Casimir bounds for spins 1 and 2 on a pair of butterflies sharing a wing tip

Sites 1, 2, 4, 5, 6 have spin s = 1; sites 3, 7 have spin s = 2. H = Σ J Sᵢ·Sⱼ over 10 bonds:
J = 1 on 1–2, 1–4, 2–4, 4–5, 4–6, 5–6
J = −1 on 1–3, 2–3, 5–7, 6–7
Bound E₀, the lowest of its 6075 energies, by splitting H into solvable pieces.

Bounds are rounded outwards (lower ones down, upper ones up). Gaps, the slack and its shares come from the printed numbers.

If H is a sum of pieces, E₀ is at least the sum of their lowest eigenvalues. S(A) sums the spins on the sites A, so S(A)² = Σ s(s+1) + 2Σ Sᵢ·Sⱼ. Two such spins of sizes a and b, coupled to c (written a ⊗ b → c), have S(A)·S(B) = [c(c+1) − a(a+1) − b(b+1)]/2. Images are under the 8 symmetries generated by (5 6), (1 2) and (1 5)(2 6)(3 7).

Minimizing each bond, E₀ ≥ −6×1×(1 + 1) − 4×1×2 = −20. That would need S₄·S(1,2,5,6) = −4×2 = −8, below its minimum −5.

A star is a site with some of its neighbours. A linear program shares the couplings among stars:
  0.5 S₄·S(1,2,5,6) ≥ −0.5×1×(4 + 1) = −2.5
  0.5 S₁·S(2,4) ≥ −0.5×1×(2 + 1) = −1.5; likewise S₂·S(1,4), S₅·S(4,6) and S₆·S(4,5)
  −S₁·S₃ ≥ −1×2 = −2; likewise S₂·S₃, S₅·S₇ and S₆·S₇
Pairs in several pieces get their full J: 2×0.5 = 1 on 1–2, 1–4 (and pairs equivalent by symmetry). So E₀ ≥ −2.5 − 4×1.5 − 4×2 = −16.5. No weights do better: ⟨Sᵢ·Sⱼ⟩ = −1.75 on 1–2, 5–6; 2 on 1–3, 2–3, 5–7, 6–7; −1.25 on 1–4, 2–4, 4–5, 4–6 obeys all such inequalities at this energy. But it makes S(1,2,4)² = 6 + 2×(−1.75 − 2×1.25) = −2.5, below its minimum 0.

Adding triangles:
  0.5 S(1,2,4)² ≥ 0; likewise S(4,5,6)²
  −S₁·S₃ ≥ −1×2 = −2; likewise S₂·S₃, S₅·S₇ and S₆·S₇
Subtract the squares' s(s+1) terms, 3×2 = 6. So E₀ ≥ −4×2 − 6 = −14. Bicliques such as S(1,2)·S(3,4) gain nothing.

S(A)², S(B)² and S(A)·S(B) commute, so mixed pieces are solvable too, bonded or not:
  S₄·S(1,2,5,6) ≥ −1×(4 + 1) = −5
  −S₃·S(1,2) + 0.5 S(1,2)² is least at 2 ⊗ 2 → 4: −4 + 0.5×6 = −1 [2 images]
Subtract the squares' s(s+1) terms, 2×2 = 4. So E₀ ≥ −5 − 2×1 − 4 = −11.

Any state's mean energy bounds E₀ from above. A collinear state with 4 down frustrates 1–2, 5–6 and gives −4×2 − 4×1 + 2×1 = −10. In a coupled state Sᵢ acts as gᵢS(A) (projection theorem), with g = 1 at first. Joining A to B adds the energy K times the product S(A)·S(B), where K = Σ J gᵢgⱼ over the bonds between them:
  Align S(1,2,5,6,7) to 6: g = 1/6 for s = 1 and 1/3 for s = 2, inner bonds 2×1×1 − 2×1×2 = −2.
  S(1,2,5,6,7) with S₄, 6 ⊗ 1 → 5: product (30 − 42 − 2)/2 = −7, K = 4×1×(1/6) = 2/3, energy −14/3; g scales by (42 − 7)/30 = 7/6 and −1/6.
  S(1,2,4,5,6,7) with S₃, 5 ⊗ 2 → 7: product (56 − 30 − 6)/2 = 10, K = −2×1×(7/36) = −7/18, energy −35/9.
So E₀ ≤ −2 − 14/3 − 35/9 = −95/9, with S = 7.

method | certified E₀ | relative gap to −10.7489
10 bonds | ≥ −20.000 | 86%
+ 29 stars | ≥ −16.500 | 54%
+ 4 triangles | ≥ −14.000 | 30%
+ 2 bicliques | ≥ −14.000 | 30%
3 pieces as above | ≥ −11.000 | 2.3%
SDP, ⟨O†O⟩ ≥ 0 for O linear in the spins (7 moments, <0.1 s) | ≥ −17.857 | 66%
SDP, O quadratic (61 moments, <0.1 s) | ≥ −10.7570 | 0.075%
collinear | ≤ −10.000 | 7.0%
coupled | ≤ −10.555 | 1.8%
diagonalization (blocks ≤ 180, <0.1 s) | −10.7490 to −10.7489 | 0

Uncertified ⟨Sᵢ·Sⱼ⟩, averaged over images, in the ground state (coupled state in brackets): 1.00 (1.00) on 1–2, 1.97 (1.97) on 1–3, −1.22 (−1.17) on 1–4. The last split's slack, −10.7489 + 11 = 0.2511, divides among its pieces by how far their means in that state (from unrounded correlations) exceed their minima:
piece | mean | minimum | share with images
S₄·S(1,2,5,6) | −4.874 | −5 | 50%
−S₃·S(1,2) + 0.5 S(1,2)² | −0.9374 | −1 | 50%

Diagonalization finds S = 7 for the ground state. It puts other total spins, led by 6, above −10.305, so at least 0.4439 higher.